Lattice gas on the square-hexagon-dodecagon lattice, with V₁, V₁′, V₂, V₃ and V₄

The infinite square-hexagon-dodecagon lattice has sites (1,−4), (3,−4), (4,−3), (4,−1), (−4,1), (3,1), (4,2), (−4,3), (1,3), (−3,4), (−1,4), (2,4), repeated with periods (5,5) and (−5,10), with metric R² = x² + xy + y². Each site has an occupation n = 0 or 1, and H = Σ V nᵢnⱼ, counting each pair once, with couplings labelled by symmetry class.

class | R² | example | pairs per site
1 | 3 | (3,1) to (4,2) | 1/2
1′ | 3 | (4,−1) to (3,1) | 1/2
2 | 4 | (3,1) to (1,3) | 1/2
3 | 7 | (4,2) to (1,3) | 1/2
4 | 9 | (3,1) to (6,1) | 1

Bound the least energy per site E₀ at each density θ from 0 to 1/2, for (V₁, V₁′, V₂, V₃, V₄) = (12, −11, 7, 6, 1), (4, −3, 2, 1, −1) and (5, 1, 1, 2, 1).

With spatial averages θ = ⟨n⟩ and P = ⟨nᵢnⱼ⟩, the energy per site is E = (1/2)V₁P₁ + (1/2)V₁′P₁′ + (1/2)V₂P₂ + (1/2)V₃P₃ + V₄P₄. An inequality that holds in every state of a small cluster can be averaged over all the cluster's symmetry images. That makes it a linear constraint on these moments in any configuration, periodic or not. Below, a, b, c, … are the values on a cluster's sites, in order, and brackets give the classes of their pairs. Coexisting domains of two structures attain the chord between their points (θ, E). Kanamori's method proves a chord to be E₀ by writing E minus the chord as a sum of nonnegative terms.

For (12, −11, 7, 6, 1), E = 6P₁ − (11/2)P₁′ + (7/2)P₂ + 3P₃ + P₄. A search of periodic cells suggests these structures, with moments (θ, P₁, P₁′, P₂, P₃, P₄):
I: the empty lattice; (0, 0, 0, 0, 0, 0); E = 0
II: particles only at (4,−3), (−12,1), (8,1), (1,3), (−6,4), (−1,4), with periods (5,5), (15,−15) (24-site cell); (1/4, 0, 1/4, 0, 0, 0); E = −11/8
III: particles only at (2,−11), (−12,1), (6,1), (11,1), (4,2), (1,3), (−6,4), (−1,4), with periods (5,5), (15,−15) (24-site cell); (1/3, 0, 1/3, 0, 1/6, 0); E = −4/3
IV: particles only where x − y ≡ 2, 5, 10, 13, 22, 23 mod 30 (24-site cell); (1/2, 1/6, 1/2, 0, 1/3, 1/6); E = −7/12

On the pair a (4,−1), b (3,1) [in class 1′], L₁ = ⟨a(1−b)⟩ = θ − P₁′ ≥ 0.
Chord I–II is exact, as E + (11/2)θ = (11/2)L₁ + 6P₁ + (7/2)P₂ + 3P₃ + P₄ ≥ 0.
On the rectangle a (3,1), b (4,2), c (1,3), d (2,4) [ab, cd in class 1; ac, bd in 2; ad, bc in 3], the integer N = a+b+c+d has ⟨N⟩ = 4θ and ⟨N²⟩ = 4θ + 4P₁ + 4P₂ + 4P₃, so (N−1)(N−2) ≥ 0 gives L₂ = 1 − 4θ + 2P₁ + 2P₂ + 2P₃ ≥ 0.
Chord II–III is exact, as E − ((1/2)θ − 3/2) = (11/2)L₁ + (3/2)L₂ + 3P₁ + (1/2)P₂ + P₄ ≥ 0.
On (4,−1), (3,1), (4,2) [bc in 1; ab in 1′; ac in 4], (b+c−a)(b+c−a−1) ≥ 0 gives L₃ = θ + P₁ − P₁′ − P₄ ≥ 0.
On (6,−2), (3,1), (6,1) [all pairs in class 4], (a+b+c−1)(a+b+c−2) ≥ 0 gives L₄ = 1 − 3θ + 3P₄ ≥ 0.
Chord III–IV is exact, as E − ((9/2)θ − 17/6) = (5/2)L₁ + (3/2)L₂ + 3L₃ + (4/3)L₄ + (1/2)P₂ ≥ 0.

So at chemical potential μ the ground state has θ = 1/4 for −11/2 < μ < 1/2 and θ = 1/3 for 1/2 < μ < 9/2. A linear program at fixed θ also bounds E₀, starting from the range that the one-site moment leaves each term alone (Fréchet's inequalities). The table gives its bound at the θ of II, III and IV as larger clusters are admitted, and the worst gap there, relative to the 31/12 by which IV beats a random arrangement with the same θ, which has E = 2.

θ | 1/4 | 1/3 | 1/2 | gap
each term alone (Fréchet) | −11/8 | −11/6 | −11/4 | 84%
plus L on ≤ 3 sites | −11/8 | −11/6 | −5/3 | 42%
plus L on ≤ 4 sites | −11/8 | −4/3 | −7/12 | 0

For (4, −3, 2, 1, −1), E = 2P₁ − (3/2)P₁′ + P₂ + (1/2)P₃ − P₄. The candidates are:
I: θ = 0, E = 0
II: θ = 1/4, E = −3/8
III: θ = 1/3, E = −5/12
V: particles only at (4,−3), (3,1), (8,1), (−3,4), (2,4), (1,8), with periods (5,5), (−5,10) (12-site cell); (1/2, 0, 1/3, 0, 1/2, 1/6); E = −5/12

Chord I–II is exact, as E + (3/2)θ = (1/2)L₁ + L₃ + P₁ + P₂ + (1/2)P₃ ≥ 0.
Chord II–III is exact, as E − (−(1/2)θ − 1/4) = (1/2)L₁ + (1/4)L₂ + L₃ + (1/2)P₁ + (1/2)P₂ ≥ 0.
Chord III–V is exact, as E + 5/12 = (1/4)L₂ + (3/2)L₃ + (1/6)L₄ + (1/2)P₂ ≥ 0.
So θ = 1/4 for −3/2 < μ < −1/2 and θ = 1/3 for −1/2 < μ < 0. At θ = 1/2 the linear program's bound, with Fréchet's inequalities always kept, drops from −5/12 to −2/3 without L₂, −1 without L₃ and −1/2 without L₄. No other single L matters there.

For (5, 1, 1, 2, 1), E = (5/2)P₁ + (1/2)P₁′ + (1/2)P₂ + P₃ + P₄. The candidates are:
I: θ = 0, E = 0
VI: particles only at (8,1), (2,4), (1,8), with periods (5,5), (−5,10) (12-site cell); (1/4, 0, 0, 0, 0, 0); E = 0
VII: particles only at (4,−3), (3,1), (1,3), (−3,4), with periods (5,5), (−5,10) (12-site cell); (1/3, 0, 0, 1/6, 0, 0); E = 1/12
VIII: particles only at (6,1), (8,1), (4,2), (2,4), (1,6), (1,8), with periods (5,5), (−5,10) (12-site cell); (1/2, 0, 1/3, 1/2, 0, 1/6); E = 7/12

Chord I–VI is exact, as E = (5/2)P₁ + (1/2)P₁′ + (1/2)P₂ + P₃ + P₄ ≥ 0.
Chord VI–VII is exact, as E − (θ − 1/4) = (1/4)L₂ + 2P₁ + (1/2)P₁′ + (1/2)P₃ + P₄ ≥ 0.
On the sites of L₃, (a+b+c−1)(a+b+c−2) ≥ 0 gives L₅ = 1 − 3θ + P₁ + P₁′ + P₄ ≥ 0.
Chord VII–VIII is exact, as E − (3θ − 11/12) = (1/4)L₂ + (1/6)L₄ + (1/2)L₅ + (3/2)P₁ + (1/2)P₃ ≥ 0.
So θ = 1/4 for 0 < μ < 1 and θ = 1/3 for 1 < μ < 3. At θ = 1/2 the linear program's bound drops from 7/12 to 1/3 without L₂, 1/2 without L₄ and 5/12 without L₅. No other single L matters there.

The searches whose results were kept took under 0.01 s, with candidate clusters and inequalities already listed.